Contact forces on a line: energy bounds for AABBC with masses 1 : 4 : 3

Particles on a continuous line, at zero total momentum, have H = Σpᵢ²/2mᵢ − Σgᵢⱼ δ(xᵢ − xⱼ), with ħ = 1, masses m_A = 1, m_B = 4 and m_C = 3, and couplings g_AA = −1, g_AB = 3, g_AC = 2, g_BB = 0 and g_BC = 3. Like particles are bosons. Bound the bottom E of the spectrum of AABBC, and test its stability.

Bounds given as decimals are rounded outwards (lower ones down, upper ones up), and decimal values of ε down. Percentages come from the printed numbers.

Pairs. If the kinetic energy is shared out as Σaᵢⱼpᵢⱼ², with pᵢⱼ conjugate to xᵢ − xⱼ, each attractive pair contributes at least −g²/4a. With μ the reduced mass, the naive a = 1/(8μ) drops the pairs' overall motion, and Hall and Post's a = (mᵢ + mⱼ)/(2μΣm) does not. Their optimized version also mixes spectators' momenta into each pᵢⱼ (particles are numbered alphabetically). Percentages are gaps to the best upper bound, relative to its size.
The attractive pairs AB, AC and BC get a = (5/32, 1/6, 7/96) and E ≥ 4 × (−72/5) + 2 × (−6) + 2 × (−216/7) = −4596/35 (161%), or a = (25/104, 8/39, 49/312) and E ≥ 4 × (−234/25) + 2 × (−39/8) + 2 × (−702/49) ≥ −75.85 (51%). With p₁₃ = (p₁ − p₃)/2 − (157/526)p₂ − (111/526)p₄ − (71/263)p₅, p₁₅ = (p₁ − p₅)/2 − (51/178)p₂ − (23/89)(p₃ + p₄) and p₃₅ = (p₃ − p₅)/2 + (2/125)(p₁ + p₂) − (27/250)p₄, the shares can be a = (0.29620, 0.19734, 0.20381), rounded down, and E ≥ −62.60 (24%).

Orderings. Cut space into the orderings of the particles, and split each contact's g into shares y and y′ for the two orderings that meet there. In one ordering, give the particles numbers u that step up by y from left to right. Completing the squares |∂ᵢΨ + 2mᵢuᵢΨ|², with Σmu shifted to 0, absorbs those shares and leaves the energy ε = −2[Σmu² − (Σmu)²/Σm], so E ≥ min ε. One choice is y = g/2. Another is Barta's, 2mᵢuᵢ = −∂ᵢ ln ψ for ψ = exp(−Σκᵢⱼ|xᵢ − xⱼ|) with κ = μg, and then ε is ψ's local energy. Mirror images are counted together.
Here κ = −1/2 (AA), 12/5 (AB), 3/2 (AC), 0 (BB) and 36/7 (BC).
ordering | ε for y = g/2 | 2mu from ψ | its ε
AABBC | −252/13 | −29/5, −34/5, −12/35, −12/35, 93/7 | −3400/49
AABCB | −804/13 | −29/5, −34/5, −12/35, 3, 348/35 | −53.82
AACBB | −280/13 | −29/5, −34/5, −51/7, 348/35, 348/35 | −73.51
ABABC | −1332/13 | −29/5, −36/7, −2, −12/35, 93/7 | −51.56
ABACB | −1164/13 | −29/5, −36/7, −2, 3, 348/35 | −35.99
ABBAC | −492/13 | −29/5, −36/7, −36/7, 14/5, 93/7 | −56.78
ABBCA | −336/13 | −29/5, −36/7, −36/7, 72/7, 29/5 | −57.89
ABCAB | −1136/13 | −29/5, −36/7, 0, 1, 348/35 | −32.99
ABCBA | −72 | −29/5, −36/7, 0, 36/7, 29/5 | −40.26
ACABB | −552/13 | −29/5, −72/7, −19/5, 348/35, 348/35 | −3253/49
ACBAB | −96 | −29/5, −72/7, 36/7, 1, 348/35 | −50.62
BAABC | −782/13 | −348/35, −1, −2, −12/35, 93/7 | −44.30
BAACB | −658/13 | −348/35, −1, −2, 3, 348/35 | −28.72
BABAC | −1500/13 | −348/35, −1, −36/7, 14/5, 93/7 | −49.51
BACAB | −104 | −348/35, −1, 0, 1, 348/35 | −25.72
BBAAC | −252/13 | −348/35, −348/35, 19/5, 14/5, 93/7 | −65.28
Halving is limited by BABAC, where u = (0, 3/2, 3, 9/2, 11/2) and E ≥ −2[597/4 − (69/2)²/13] = −1500/13 (129%). Barta's choice is limited by AACBB, and gives E ≥ −73.51 (46%).

Best shares. Maximizing min ε, with y + y′ ≥ g at each contact, is a convex problem, whose solution is rounded here. The last column compares its multipliers with the orderings' probabilities in the best one-term trial state, each rounded so that they add up to 1.
ordering | y | ε | probability
AABBC | −0.5, 2.8, 0, 2.04 | −51.07 | 0.087 / 0.068
AABCB | −0.5, 2.61, 0.92, 0.96 | −51.13 | 0.088 / 0.080
AACBB | −0.5, 1.8, 2.08, 0 | −50.88 | 0.077 / 0.059
ABABC | 1.87, 0.2, 0.99, 1.85 | −50.92 | 0.069 / 0.068
ABACB | 1.75, 0.39, 1.23, 1.15 | −50.86 | 0.066 / 0.080
ABBAC | 2.15, 0, 2.01, 0.67 | −50.82 | 0.066 / 0.059
ABBCA | 2.3, 0, 2.07, 1.33 | −51.19 | 0.146 / 0.138
ABCAB | 1.82, 1.14, 0.77, 0.89 | −51.15 | 0.072 / 0.093
ABCBA | 2.11, 0.93, 0.93, 2.11 | −50.81 | 0.079 / 0.092
ACABB | 1.03, 0.2, 2.46, 0 | −51.08 | 0.054 / 0.044
ACBAB | 1.19, 1.86, 0.54, 0.7 | −50.74 | 0.070 / 0.070
BAABC | 1.13, −0.5, 1.36, 1.73 | −50.99 | 0.030 / 0.035
BAACB | 1.25, −0.5, 1.42, 1.27 | −50.88 | 0.028 / 0.041
BABAC | 0.85, 0.35, 1.64, 0.81 | −50.90 | 0.030 / 0.030
BACAB | 1.18, 0.58, 0.58, 1.18 | −50.91 | 0.015 / 0.024
BBAAC | 0, 2.65, −0.5, 0.97 | −50.85 | 0.023 / 0.019
So E ≥ −51.19, and with six decimals in y, E ≥ −50.98 (1.2%, 0.1 s).

Upper bounds. The state exp(−Σ c × gap between neighbours) is continuous if each rate c depends only on the two groups that the gap separates, and an ordering then has weight Π1/c, as does its mirror image.
Barta's ψ has c = 29/5 (A|ABBC), 348/35 (B|AABC), 93/7 (C|AABB), 63/5 (AA|BBC), 383/35 (AB|ABC), 563/35 (AC|ABB), 696/35 (BB|AAC) and 453/35 (BC|AAB), and the weighted mean of its unrounded ε gives E ≤ −48.97. Rates (5.6, 11, 13, 12, 12, 16, 19, 14) give −49.92, and a sum of six such terms gives −50.38 (10 s).

Result. The same method bounds the fragments, whose energies are the break-up thresholds. For the whole cluster, −50.98 ≤ E ≤ −50.38. The thresholds obey E(ABBC) ≥ −34.78, E(AABC) ≥ −22.96, E(ABC) + E(AB) ≥ −19.67 and E(AABB) ≥ −17.42, and the rest are no lower than the last, so AABBC is stable by at least 15.